Weighted clusters for the transverse-field Ising antiferromagnet on the bilayer kagome lattice, J = (1, 1), h = 1.2

Spins 1/2 with Pauli matrices X, Y, Z sit on the infinite bilayer kagome lattice. Its 2D cell has six sites (A1 to A6), and A2(0,1) is A2 shifted by (0,1) cells. Each cell's 15 bonds form two symmetry classes:
class 1, J₁ = 1: A1–A2, A1–A2(0,1), A1–A3, A1–A3(−1,1), A2–A3, A2–A3(−1,0), A4–A5, A4–A5(−1,1), A4–A6, A4–A6(0,1), A5–A6, A5–A6(1,0) (in a layer, making separate nets)
class 2, J₂ = 1: A1–A4, A2–A6, A3–A5 (rungs, making dimers)
H = Σ J ZᵢZⱼ − h Σ Xᵢ counts each bond once, with h = 1.2. Bound the ground-state energy per site, e.

Bounds are rounded outwards (lower ones down, upper ones up). Unless stated otherwise, gaps and percentages come from the printed numbers.

Let z₁, z₂ be the means of ⟨ZZ⟩ over each class and x that of ⟨X⟩ over the sites. Then e = 2z₁ + 0.5 z₂ − 1.2 x. A site's X term anticommutes with its half of its bonds, of norm 2.5. Their squares add, so e ≥ −√(1.2² + 2.5²) ≥ −2.7731.

Any state bounds e from above. These repeat a unit along the given cell vectors, perhaps with commuting or disjoint gates on top, so that interval arithmetic can evaluate them on the infinite lattice.
optimized unit | repeated by | e ≤
six unentangled spins | (1,0) (0,1) | −1.5700
six spins with 15 commuting gates exp(−iθSᶻSᶻ), one a bond, in local axes | (1,0) (0,1) | −1.6244
two 12-site clusters | (2,−2) (1,1) | −1.6227
two 12-site clusters joined by eight 3-site gates | (2,−2) (1,1) | −1.6430

For Anderson's cluster bound, spread one cell's total couplings, 12 for z₁, 3 for z₂ and −7.2 for x, over the matching terms in a cluster, to make an operator W. Averaged over its symmetry copies, ⟨W⟩ = 6e in the ground state, so e ≥ λ/6 for its lowest eigenvalue λ. The weights can be tuned, and other terms added with weights that cancel over equivalent places, since neither changes that average. These are six of 41 clusters tried with tuned weights, each the best trade-off of bound and simplicity in its size range, except V, picked as a weaker contrast:
I, a class-1 triangle with two of its nine neighbours: A1, A2, A3, A4, A5
II, A1 with its five neighbours and one further site: A1, A2, A3, A2(0,1), A3(−1,1), A4, A5(−1,1)
III, a class-1 triangle with five of its nine neighbours: A1, A2, A3, A6, A4, A5, A1(0,−1), A3(−1,0)
IV, a class-2 bond with its eight neighbours: A1, A4, A2, A3, A5, A6, A2(0,1), A6(0,1), A3(−1,1), A5(−1,1)
V, a square with six of its ten neighbours: A1, A2, A6, A4, A3, A5, A3(−1,0), A5(−1,0), A3(−1,1), A5(−1,1)
VI, a square with eight of its ten neighbours: A1, A2, A6, A4, A3, A5, A3(−1,1), A5(−1,1), A2(0,1), A6(0,1), A3(−1,0), A5(−1,0)

The table has certified lower bounds on e, with the number of free weights in brackets. The gap is from a row's best bound to the best trial state's energy, relative to that energy's magnitude, 1.6430.
cluster | sites | bonds by class | equal weights | tuned weights | added pair terms | added three-site terms | gap | seconds
I | 5 | 4+2 | −1.9651 | −1.7669 (4) | −1.7514 (11) | −1.7514 (34) | 6.6% | 0.1
II | 7 | 7+2 | −1.9244 | −1.7394 (13) | −1.7057 (48) | −1.7005 (202) | 3.5% | 2
III | 8 | 9+3 | −1.7731 | −1.7248 (10) | −1.7020 (31) | −1.6974 (145) | 3.3% | 6
IV | 10 | 12+5 | −1.7356 | −1.7110 (3) | −1.6950 (10) | −1.6930 (33) | 3.0% | 2
V | 10 | 10+5 | −2.0305 | −1.7407 (6) | −1.7028 (20) | −1.7000 (93) | 3.5% | 12
VI | 12 | 14+6 | −1.8264 | −1.7092 (16) | −1.6925 (80) | not run | 3.0% | 45
On VI, tuned weights close 64% of the gap from −1.8264 and added pair terms 9.1%.

Number the sites of IV from 1 to 10. Each row's terms share its weight evenly.
for | terms | equal weight | mean in a ground state of that W | tuned weight
z₁ | 1–3, 1–4, 1–7, 1–9, 2–5, 2–6, 2–8, 2–10 | 8 | −0.354 | 8.6
z₁ | 3–4, 5–6, 7–9, 8–10 | 4 | −0.184 | 3.4
z₂ | 1–2 | 0.6 | −0.683 | 2.1
z₂ | 3–6, 4–5, 7–8, 9–10 | 2.4 | −0.522 | 0.9
x | 1, 2 | −1.44 | 0.562 | −4.6
x | 3, 4, 5, 6, 7, 8, 9, 10 | −5.76 | 0.759 | −2.6
Equal weights let z₁ be −0.354 on 1–3 but −0.184 on the equivalent 3–4. Tuning gives these two terms the weights 1.1 and 0.85, and both means become −0.291 in a mixture of the tuned W's lowest states. With these rounded weights, interval Cholesky factorization proves W ≥ −10.2674, so e ≥ −1.7113. The table's −1.7110 comes from a separate certificate, with the weights tuned to seven decimals.

That optimum still tells apart operators that the lattice makes equivalent. Added terms equalize the sets (a), (b) and (c) in turn, each the best of up to four tried, using three of the seven further free weights.
set | added terms | mean just before its turn | weight
(a) | Y₁Y₃, Y₁Y₄, Y₁Y₇, Y₁Y₉, Y₂Y₅, Y₂Y₆, Y₂Y₈, Y₂Y₁₀ | 0.156 | −1.01
(a) | Y₃Y₄, Y₅Y₆, Y₇Y₉, Y₈Y₁₀ | 0.319 | 1.01
(b) | Y₁Y₅, Y₁Y₆, Y₁Y₈, Y₁Y₁₀, Y₂Y₃, Y₂Y₄, Y₂Y₇, Y₂Y₉ | −0.037 | 0.24
(b) | Y₃Y₅, Y₄Y₆, Y₇Y₁₀, Y₈Y₉ | −0.137 | −0.24
(c) | X₁X₃, X₁X₄, X₁X₇, X₁X₉, X₂X₅, X₂X₆, X₂X₈, X₂X₁₀ | 0.495 | 0.55
(c) | X₃X₄, X₅X₆, X₇X₉, X₈X₁₀ | 0.474 | −0.55
The six earlier weights are now 8.54, 3.46, 2.56, 0.44, −5.18, −2.02. With this rounding, W ≥ −10.1766, so e ≥ −1.6961, a gain of 0.0152. With unrounded weights, the three steps bring 78%, 15% and 7% of the gain. The table's −1.6950 comes from a separate certificate, with all ten free weights tuned to seven decimals.

The best lower bound is the table's entry for VI with added pair terms, whose certificate isn't printed. So −1.6925 ≤ e ≤ −1.6430, which is 0.0730 to 0.1225 below the unentangled state's −1.5700.
uncertified mean | optimum of cluster VI | best trial state | difference × coefficient in e
z₁ | −0.2859 | −0.2794 | 0.0130
z₂ | −0.5896 | −0.6094 | −0.0099
x | 0.6882 | 0.6496 | 0.0463
The last column adds up to 0.0494, which differs from cluster VI's gap of 0.0495 owing to rounding.

Retuning cluster IV, without added terms, at other values of h gives these bounds, beside its uncertified means:
h | e ≥ | z₁ | z₂ | x
0.45 | −1.2755 | −0.33 | −0.86 | 0.42
0.7 | −1.3970 | −0.32 | −0.76 | 0.54
0.95 | −1.5440 | −0.31 | −0.66 | 0.63
1.45 | −1.8938 | −0.27 | −0.50 | 0.76
1.7 | −2.0894 | −0.25 | −0.43 | 0.80
2.2 | −2.5083 | −0.22 | −0.33 | 0.87
Used as a trial state at another h, the original ground state has energy e + (−x)(h − 1.2), which can't be below that row's bound. Since e ≤ −1.6430, h = 2.2 gives x ≤ (−2.5083 + 1.6430)/(−1) ≤ 0.866 and h = 0.7 gives x ≥ (−1.3970 + 1.6430)/0.5 ≥ 0.492.